The one-dimensional exponential model of [Be–He]³⁺

Three electrons on a continuous line repel by w(r) = exp(−r/2), in atomic units. Fixed nuclei of charges 4 and 2 at x = −2.5 and 2.5 attract each with v(x) = −4 exp(−|x + 2.5|/2) − 2 exp(−|x − 2.5|/2). E is the lowest doublet. Nuclear repulsion is not included.

Bounds, including those on v and orbital energies, are rounded outwards (lower ones down, upper ones up). Gaps come from the printed numbers.

Cutting the line at ±9 with Neumann conditions can only lower E, and v ≥ −0.162 outside. With one, two or three electrons out there, their repulsion dropped and the rest bounded as below, the energy is at least −5.359 − 0.162 = −5.521, −3.036 − 2 × 0.162 = −3.360 or −3 × 0.162 = −0.486. So a lower bound for |x| < 9 holds on the whole line, up to −5.521.

At the nuclei, v(−2.5) = −4 − 2 exp(−2.5) = −4.164 and v(2.5) = −4 exp(−2.5) − 2 = −2.328. Inside the cuts, orbitals 1 to 5 have energies of at least −3.036, −1.869, −1.680, −1.275, −0.901. Dropping w gives E ≥ −2 × 3.036 − 1.869 = −7.941.

A preliminary trial state gives E ≤ −6.83. Bazley's inequality w ≥ P[P(w + c)⁻¹P]⁻¹P − c holds for any projection P and shift c > 0. If P keeps the orbital products with energy under the cutoff −6.83 + 3c, all others stay at or above −6.83, and a finite matrix gives the bound. Projected singly, the pairs in the orbitals (1,1,2), even or odd under exchange, would trade means for harmonic means:
pair | number | ⟨w⟩ | 1/⟨1/(w + 0.2)⟩ − 0.2
(1,1) even | 1 | 0.727 | 0.688
(1,2) odd | 1.5 | 0.494 − 0.070 ≈ 0.424 | 0.366
(1,2) even | 0.5 | 0.494 + 0.070 ≈ 0.564 | 0.460
First order is about −7.941 + 0.727 + 1.5 × 0.424 + 0.5 × 0.564 ≈ −6.296. The cutoff −6.23 keeps eleven doublets and gives −6.862. The best trial state's main configurations in the first eight orbitals have these uncertified weights.
orbitals | energy | in that matrix's lowest state | in the best trial state
(1,1,3) | −2 × 3.036 − 1.680 = −7.752 | 0.8038 | 0.7999
(1,1,2) | −2 × 3.036 − 1.869 = −7.941 | 0.1639 | 0.1609
(1,1,4) | −2 × 3.036 − 1.275 = −7.347 | 0.0282 | 0.0290
(1,1,5) | −2 × 3.036 − 0.901 = −6.973 | 0.0033 | 0.0034
(1,3,4) | −3.036 − 1.680 − 1.275 = −5.991 | left out | 0.0022
(2,2,3) | −2 × 1.869 − 1.680 = −5.418 | left out | 0.0012
(1,2,3) | −3.036 − 1.869 − 1.680 = −6.585 | 0.0006 | 0.0007
all others | – | 0.0002 | 0.0027

Rayleigh–Ritz with walls at ±9 gives upper bounds, and gaps are relative to w's effect, 1.11.
c | cutoff | Neumann states | lower | upper | gap | time
0.2 | −6.23 | 11 | −6.862 | −6.823 | 3.5% | 80 ms
0.5 | −5.33 | 27 | −6.844 | −6.831 | 1.2% | 0.096 s
1 | −3.83 | 108 | −6.8378 | −6.8339 | 0.35% | 0.14 s
2 | −0.83 | 613 | −6.83569 | −6.83475 | 0.085% | 0.58 s
3 | 2.17 | 1561 | −6.83528 | −6.83488 | 0.036% | 3.3 s
So −6.83528 ≤ E ≤ −6.83488. Removing electrons in turn (the least spin is lowest, by Lieb–Mattis) leaves [Be–He]⁴⁺ in [−5.35809, −5.35806], costing 1.47679 to 1.47722, then [Be–He]⁵⁺ in [−3.03591, −3.03590], costing 2.32215 to 2.32219.

Moving the two nuclei gives:
distance | nuclear repulsion | that plus E
4 | 8w(4) = 1.0827 | [−6.10006, −6.09915]
4.5 | 8w(4.5) = 0.8432 | [−6.14486, −6.14393]
5 | 8w(5) = 0.65667999 | [−6.17861, −6.17820]
5.5 | 8w(5.5) = 0.5114 | [−6.2068, −6.2049]
6.5 | 8w(6.5) = 0.3102 | [−6.2459, −6.2440]
The total falls at each step outwards.